A rank-one comparison for the transverse-field Ising model on a graph of six sites and seven bonds

Each site has a spin ½ with Pauli matrices X, Y, Z, and a string is a product of these. Enclose the lowest eigenvalue E₀ of
  (a) H = 2Z₁Z₂ + 2Z₁Z₃ + Z₂Z₄ + Z₃Z₅ + 2Z₄Z₅ + 2Z₄Z₆ + 2Z₅Z₆ − 4X₁ − 4X₂ − 4X₃ − 4X₄ − 4X₅ − 3X₆
  (b) H = Z₁Z₂ + Z₁Z₃ + Z₂Z₄ + Z₃Z₅ + Z₄Z₅ + Z₄Z₆ + Z₅Z₆ − 2X₁ − 2X₂ − 2X₃ − 2X₄ − 2X₅ − 2X₆
  (c) H = 2Z₁Z₂ + 2Z₁Z₃ + 2Z₂Z₄ + 2Z₃Z₅ + 2Z₄Z₅ + 2Z₄Z₆ + 2Z₅Z₆ − 5X₁ − 5X₂ − 5X₃ − 6X₄ − 6X₅ − 5X₆

Bounds, including intermediate ones, are rounded outwards (lower ones down, upper ones up). Percentages come from the rounded numbers as printed.

(a) Write H = T + V, with T the field. Flipping all spins changes neither. In the Z basis and in binary order from all up, with the first spin kept up, V = 12, 4, 2, 2, 2, 2, 0, 8, 6, −2, 0, 0, −4, −4, −2, 6, 6, −2, −4, −4, 0, 0, −2, 6, 0, −8, −6, −6, −6, −6, −4, 4. Adding the two minima gives E₀ ≥ −23 − 8 = −31.

By Perron–Frobenius the ground state is even under that flip, and an even excitation of T's ground state φ reverses at least two X's. In the even sector, T's lowest level is −23 and its next is Δ = 2(3 + 4) = 14 higher, so there T ≥ −9 − 14|φ⟩⟨φ|. With D = V + 15.41, this gives H + 24.41 ≥ D − Δ|φ⟩⟨φ|. As D is positive, the right side is nonnegative just when ⟨φ|D⁻¹|φ⟩ ≤ 1/Δ, and φ weights all configurations equally. Counting equal values of V together, 32⟨φ|D⁻¹|φ⟩ is
  1/7.41 + 4/9.41 + 5/11.41 + 4/13.41 + 6/15.41 + 4/17.41 + 2/19.41 + 4/21.41 + 1/23.41 + 1/27.41 ≤ 2.2848 ≤ 32/14,
which proves E₀ ≥ −24.41.

For an upper bound, take these blocks side by side (unnormalized, with Z = 1 on ↑):
  3|↑↑↑⟩ + 4|↑↑↓⟩ + 4|↑↓↑⟩ + 5|↑↓↓⟩ + 5|↓↑↑⟩ + 4|↓↑↓⟩ + 4|↓↓↑⟩ + 3|↓↓↓⟩ on sites 1, 2 and 3, with ⟨X₁⟩ = 31/33, ⟨X₂⟩ = ⟨X₃⟩ = 32/33, ⟨Z₂⟩ = ⟨Z₃⟩ = 0, ⟨Z₁Z₂⟩ = ⟨Z₁Z₃⟩ = −8/33
  2|↑↑↑⟩ + 3|↑↑↓⟩ + 3|↑↓↑⟩ + 3|↑↓↓⟩ + 3|↓↑↑⟩ + 3|↓↑↓⟩ + 3|↓↓↑⟩ + 2|↓↓↓⟩ on sites 4, 5 and 6, with ⟨X₄⟩ = ⟨X₅⟩ = ⟨X₆⟩ = 30/31, ⟨Z₄⟩ = ⟨Z₅⟩ = 0, ⟨Z₄Z₅⟩ = ⟨Z₄Z₆⟩ = ⟨Z₅Z₆⟩ = −5/31
A term's mean is the product of its parts' means in the blocks. This gives ⟨H⟩ = 2·(−8/33) + 2·(−8/33) + 2·(−5/31) + 2·(−5/31) + 2·(−5/31) − 4·(31/33) − 4·(32/33) − 4·(32/33) − 4·(30/31) − 4·(30/31) − 3·(30/31) ≤ −24.0977.

Hence −24.41 ≤ E₀ ≤ −24.0977, a gap of 28% of the trial energy's depth below the lowest level of the field alone (at −23). Numerically (uncertified) E₀ ≈ −24.2529, so the lower bound has 50% of the slack.

(b) Now V = 7, 3, 1, 1, 1, 1, −1, 3, 3, −1, 1, 1, −3, −3, −1, 3, 3, −1, −3, −3, 1, 1, −1, 3, −1, −5, −3, −3, −3, −3, −1, 3. Adding the two minima gives E₀ ≥ −12 − 5 = −17.

In the even sector, T's lowest level is −12 and its next is Δ = 2(2 + 2) = 8 higher, so there T ≥ −4 − 8|φ⟩⟨φ|. With D = V + 8.83, this gives H + 12.83 ≥ D − Δ|φ⟩⟨φ|. Then 32⟨φ|D⁻¹|φ⟩ is
  1/3.83 + 8/5.83 + 7/7.83 + 8/9.83 + 7/11.83 + 1/15.83 ≤ 3.9961 ≤ 32/8,
which proves E₀ ≥ −12.83.

For an upper bound, take these blocks side by side:
  3|↑↑↑⟩ + 4|↑↑↓⟩ + 4|↑↓↑⟩ + 5|↑↓↓⟩ + 5|↓↑↑⟩ + 4|↓↑↓⟩ + 4|↓↓↑⟩ + 3|↓↓↓⟩ on sites 1, 2 and 3, with ⟨X₁⟩ = 31/33, ⟨X₂⟩ = ⟨X₃⟩ = 32/33, ⟨Z₂⟩ = ⟨Z₃⟩ = 0, ⟨Z₁Z₂⟩ = ⟨Z₁Z₃⟩ = −8/33
  2|↑↑↑⟩ + 3|↑↑↓⟩ + 3|↑↓↑⟩ + 3|↑↓↓⟩ + 3|↓↑↑⟩ + 3|↓↑↓⟩ + 3|↓↓↑⟩ + 2|↓↓↓⟩ on sites 4, 5 and 6, with ⟨X₄⟩ = ⟨X₅⟩ = ⟨X₆⟩ = 30/31, ⟨Z₄⟩ = ⟨Z₅⟩ = 0, ⟨Z₄Z₅⟩ = ⟨Z₄Z₆⟩ = ⟨Z₅Z₆⟩ = −5/31
This gives ⟨H⟩ = −8/33 − 8/33 − 5/31 − 5/31 − 5/31 − 2·(31/33) − 2·(32/33) − 2·(32/33) − 2·(30/31) − 2·(30/31) − 2·(30/31) ≤ −12.5327.

Hence −12.83 ≤ E₀ ≤ −12.5327, a gap of 56% of the trial energy's depth below the lowest level of the field alone (at −12). Numerically E₀ ≈ −12.7945, so the upper bound has 88% of the slack.

(c) Now V = 14, 6, 2, 2, 2, 2, −2, 6, 6, −2, 2, 2, −6, −6, −2, 6, 6, −2, −6, −6, 2, 2, −2, 6, −2, −10, −6, −6, −6, −6, −2, 6. Adding the two minima gives E₀ ≥ −32 − 10 = −42.

In the even sector, T's lowest level is −32 and its next is Δ = 2(5 + 5) = 20 higher, so there T ≥ −12 − 20|φ⟩⟨φ|. With D = V + 21.33, this gives H + 33.33 ≥ D − Δ|φ⟩⟨φ|. Then 32⟨φ|D⁻¹|φ⟩ is
  1/11.33 + 8/15.33 + 7/19.33 + 8/23.33 + 7/27.33 + 1/35.33 ≤ 1.5996 ≤ 32/20,
which proves E₀ ≥ −33.33.

For an upper bound, take these blocks side by side:
  4|↑↑↑⟩ + 5|↑↑↓⟩ + 5|↑↓↑⟩ + 6|↑↓↓⟩ + 6|↓↑↑⟩ + 5|↓↑↓⟩ + 5|↓↓↑⟩ + 4|↓↓↓⟩ on sites 1, 2 and 3, with ⟨X₁⟩ = 49/51, ⟨X₂⟩ = ⟨X₃⟩ = 50/51, ⟨Z₂⟩ = ⟨Z₃⟩ = 0, ⟨Z₁Z₂⟩ = ⟨Z₁Z₃⟩ = −10/51
  3|↑↑↑⟩ + 4|↑↑↓⟩ + 4|↑↓↑⟩ + 4|↑↓↓⟩ + 4|↓↑↑⟩ + 4|↓↑↓⟩ + 4|↓↓↑⟩ + 3|↓↓↓⟩ on sites 4, 5 and 6, with ⟨X₄⟩ = ⟨X₅⟩ = ⟨X₆⟩ = 56/57, ⟨Z₄⟩ = ⟨Z₅⟩ = 0, ⟨Z₄Z₅⟩ = ⟨Z₄Z₆⟩ = ⟨Z₅Z₆⟩ = −7/57
This gives ⟨H⟩ = 2·(−10/51) + 2·(−10/51) + 2·(−7/57) + 2·(−7/57) + 2·(−7/57) − 5·(49/51) − 5·(50/51) − 5·(50/51) − 6·(56/57) − 6·(56/57) − 5·(56/57) ≤ −32.8307.

Hence −33.33 ≤ E₀ ≤ −32.8307, a gap of 60% of the trial energy's depth below the lowest level of the field alone (at −32). Numerically E₀ ≈ −33.2121, so the upper bound has 76% of the slack.